Lowest energy at 6 flux quanta per cell in a rectangular lattice with plane group pg

A spinless charge in the infinite plane has H = (−i∇ − A)² + V, with

V = −0.4 C₁ + 0.4 C₂ − 0.3 C₃
C₁ = cos x
C₂ = sin x sin y
C₃ = sin 2y

The coordinates are the phases bᵢ·r of the cell's reciprocal basis, so ∇² = ∂x² + 2∂y², with energies in units of ħ²b₁²/2m. Reciprocal vectors G = (h, j) have integer entries, and |G|² = h² + 2j². Lengths are in units of 1/b₁. The field B = curl A is uniform, and B times the cell's area is 2π × 6. Bound the bottom E₀ of the spectrum.

Bounds are rounded outwards (lower ones down, upper ones up) unless marked ≈, and the factors exp(−X/2) and √(1 − exp(−X)) below are rounded up. Percentages come from the printed numbers.

The cell's area is 4π²/√2, so B ≈ 1.3504745, and without V the Landau levels are (2n + 1)B. Term by term V ≥ −(0.4×1 + 0.4×1 + 0.3×1) = −1.1, and subdividing the cell proves V ≥ v = −0.801. Hence E₀ ≥ B + v ≥ 0.549. By the diamagnetic inequality, E₀ is also at least its value with no field, which plane waves put above −0.094. To mix the two, let K = (−i∇ − A)² ≥ B and write H = 0.9K + (0.1K + V). The bracket is at least the bottom of −0.1∇² + V, which plane waves put above −0.372. So E₀ ≥ 0.9B − 0.372 ≥ 0.843, better than either.

Let P project on the lowest Landau level. It turns a wave exp(iG·r) into exp(−X/2) times a unitary, with X = |G|²/2B. These are the waves of V and V²:

wave | G² | sum of coefficients' sizes ≤ | X | exp(−X/2) ≤
C₁ | 1 | 1 | 0.3702 | 0.832
C₂ | 3 | 1 | 1.1107 | 0.574
C₃ | 8 | 1 | 2.962 | 0.228
C₄ = sin x cos y | 3 | 1 | 1.111 | 0.574
C₅ = cos 2x | 4 | 1 | 1.481 | 0.477
C₆ = sin 2x sin y | 6 | 1 | 2.22 | 0.330
C₇ = cos 2y | 8 | 1 | 2.96 | 0.228
C₈ = cos x sin 2y | 9 | 1 | 3.3322 | 0.189
C₉ = cos 2x cos 2y | 12 | 1 | 4.44 | 0.109
C₁₀ = sin x cos 3y | 19 | 1 | 7.03 | 0.030
C₁₁ = cos 4y | 32 | 1 | 11.8 | 0.003

So ‖PVP‖ ≤ 0.4×0.832 + 0.4×0.574 + 0.3×0.228 = 0.6308. Each wave leaks out of the level with amplitude √(1 − exp(−X)), so the squared coupling to higher levels is at most (0.4×0.557 + 0.4×0.819 + 0.3×0.974)² ≤ 0.710. It's also at most ‖PV²P‖, and
V² = 0.165 − 0.12 C₄ + 0.04 C₅ − 0.16 C₆ − 0.04 C₇ + 0.24 C₈ + 0.04 C₉ + 0.12 C₁₀ − 0.045 C₁₁
makes that at most 0.165 + 0.12×0.574 + 0.04×0.477 + 0.16×0.33 + 0.04×0.228 + 0.24×0.189 + 0.04×0.109 + 0.12×0.03 + 0.045×0.003 ≤ 0.369. The two blocks of H are at least B − 0.6308 ≥ 0.7196 and 3B + v ≥ 3.2504. The 2×2 matrix with that diagonal and squared coupling 0.369 gives E₀ ≥ 0.581, which is no improvement. From above, the level's Gaussian state damps each wave by exp(−X). Centred at (1/6, 4/3)π, where C₁ ≈ 0.866, C₂ ≈ −0.433 and C₃ ≈ 0.866, it gives E₀ ≤ 1.041.

The unitaries for (1, 0) and (0, 1) commute up to exp(±2πi × 1/6), so they reduce to 6×6 clock and shift matrices, times phases exp(iθ₁) and exp(iθ₂). Now let P keep N levels. At each θ, Ritz's method gives an upper bound. Any E < (2N + 1)B + v is a lower one if no eigenvalue falls below it on subtracting [PV²P − (PVP)²]/[(2N + 1)B + v − E] (Schur). The best state's energy is stationary in θ, so a grid of half-spacing δ misses it by at most ½Σ|V(G)|(|h| + |j|)²δ² ≈ 1.60δ², an allowance that the lower bounds include.

N | (2N + 1)B + v | E₀ ≥ | E₀ ≤ | width/(B − E₀) | allowance for θ | time
1 | 3.25 | 0.946 | 0.977 | 8.0% | 0.00015 | 0.4 s
2 | 5.95 | 0.960 | 0.972 | 3.1% | 0.00015 | 0.5 s
4 | 11.35 | 0.9643 | 0.9662 | 0.49% | 1.7×10⁻⁵ | 1.1 s
8 | 22.16 | 0.964606 | 0.964652 | 0.012% | 1.7×10⁻⁵ | 2.4 s
14 | 38.36 | 0.964608 | 0.964626 | 0.0047% | 1.7×10⁻⁵ | 6.3 s

So 0.964608 ≤ E₀ ≤ 0.964626, and the lattice lowers the energy by between 0.385848 and 0.385867. The lowest level's upper bound alone finds 97% of the proved 0.385848. At other fields:

flux quanta | B | E₀ | B − E₀
0 | 0 | [−0.094, −0.093] | [0.093, 0.094]
3 | 0.6752 | [0.361, 0.363] | [0.312, 0.315]
6 | 1.3504745 | [0.964608, 0.964626] | [0.385848, 0.385867]
12 | 2.7009 | [2.225, 2.226] | [0.474, 0.476]